Extinction rate of a population with dormancy

Each site of an infinite chain is empty (0) or holds a particle (active, A, or dormant, D). Strings of adjacent sites change as follows:
A → 0 at rate 1
A → D at rate 2
D → A at rate 1
A0 → AA and 0A → AA at rate 0.5 each
Bound the gap α above the empty state: the supremum of the rates at which the mean particle number decays exponentially from every finite start.

Bounds are rounded outwards (lower ones down, upper ones up). The percentage width comes from the printed bounds.

Let [w] count the occurrences of a pattern w, with * for any site, and let a prime denote the expected rate of change. Empty sites can be eliminated, as in [A0] = [A] − [AA] − [AD]. Then
[A]′ = −2[A] + [D] − [AA] − 0.5[AD] − 0.5[DA]
[D]′ = 2[A] − [D]
[AA]′ = [A] − 7[AA] + 0.5[AD] + 0.5[DA] + [A*A] − [AAA] − [ADA]
[AD]′ = 2[AA] − 4[AD] + [DD] + 0.5[A*D] − 0.5[AAD] − 0.5[ADD]
[DA]′ = 2[AA] − 4[DA] + [DD] + 0.5[D*A] − 0.5[DAA] − 0.5[DDA]
[DD]′ = 2[AD] + 2[DA] − 2[DD]

Lower bounds. These equations need not close. It is enough to find a combination F, at least a multiple of the particle number, with F′ ≤ −γF in every finite configuration; then α ≥ γ.
- F = [A] + [D] has F′ = −[AA] − 0.5[AD] − 0.5[DA]. On the configurations A, D, AA, AD, DA, DD, −F′/F is 0, 0, 0.50, 0.25, 0.25, 0. In general −F′ = [AA] + 0.5[AD] + 0.5[DA] ≥ 0, which does not show decay.
- F = 44[A] + 50[D] − 16[AA] − 17[AD] − 17[DA] − 18[DD] = 28[A] + 32[D] + 16[0A] + 17[0D] + [D0] has F′ = −4[A] − 6[D] + 2[AD] + 2[DA] + 2[DD] − 16[A*A] − 8.5[A*D] + 16[AAA] + 8.5[AAD] + 16[ADA] + 8.5[ADD] − 8.5[D*A] + 8.5[DAA] + 8.5[DDA]. On the configurations A, D, AA, AD, DA, DD, −F′/F is 0.09, 0.12, 0.11, 0.10, 0.10, 0.12. In general −F′ − 0.09F = 0.6[D] + 0.04[0A] + 0.47[0D] + 1.48[AA] + 0.43[D0] + 0.52[DD] + 16[A0A] + 8.5[A0D] + 8.5[D0A] ≥ 0, so α ≥ 0.09.

Upper bounds. Ending the process once its particles span more than 2 sites only speeds the decay. The shapes A, D, AA, AD, DA, DD then have the generator G = [[−4,2,1,0,0,0], [1,−1,0,0,0,0], [2,0,−7,2,2,0], [0,1,1,−4.5,0,2], [0,1,1,0,−4.5,2], [0,0,0,1,1,−2]]. The vector f = (38, 52, 39, 47, 47, 54) has −Gf = (9, 14, 9, 12.5, 12.5, 14) ≤ 0.270f, so α ≤ 0.270. Widths 1, 2, 3, 5, 7 with f optimized give 0.439, 0.263, 0.189, 0.139, 0.1264 (the last in 2 s).

An F with F′ ≥ −γF likewise gives α ≤ γ. Linear programs over the patterns up to each length, verified in integers, give:
length | α ≥ | α ≤ | seconds
1 | none | 0.268 | 0.2
2 | 0.113 | 0.169 | 0.2
3 | 0.1199 | 0.143 | 0.3
4 | 0.1210 | 0.132 | 0.6
5 | 0.1212 | 0.1264 | 6

So 0.1212 ≤ α ≤ 0.1264, a width of 4.1% of the upper bound. Of the lengths tried, 2 is the first to prove exponential extinction.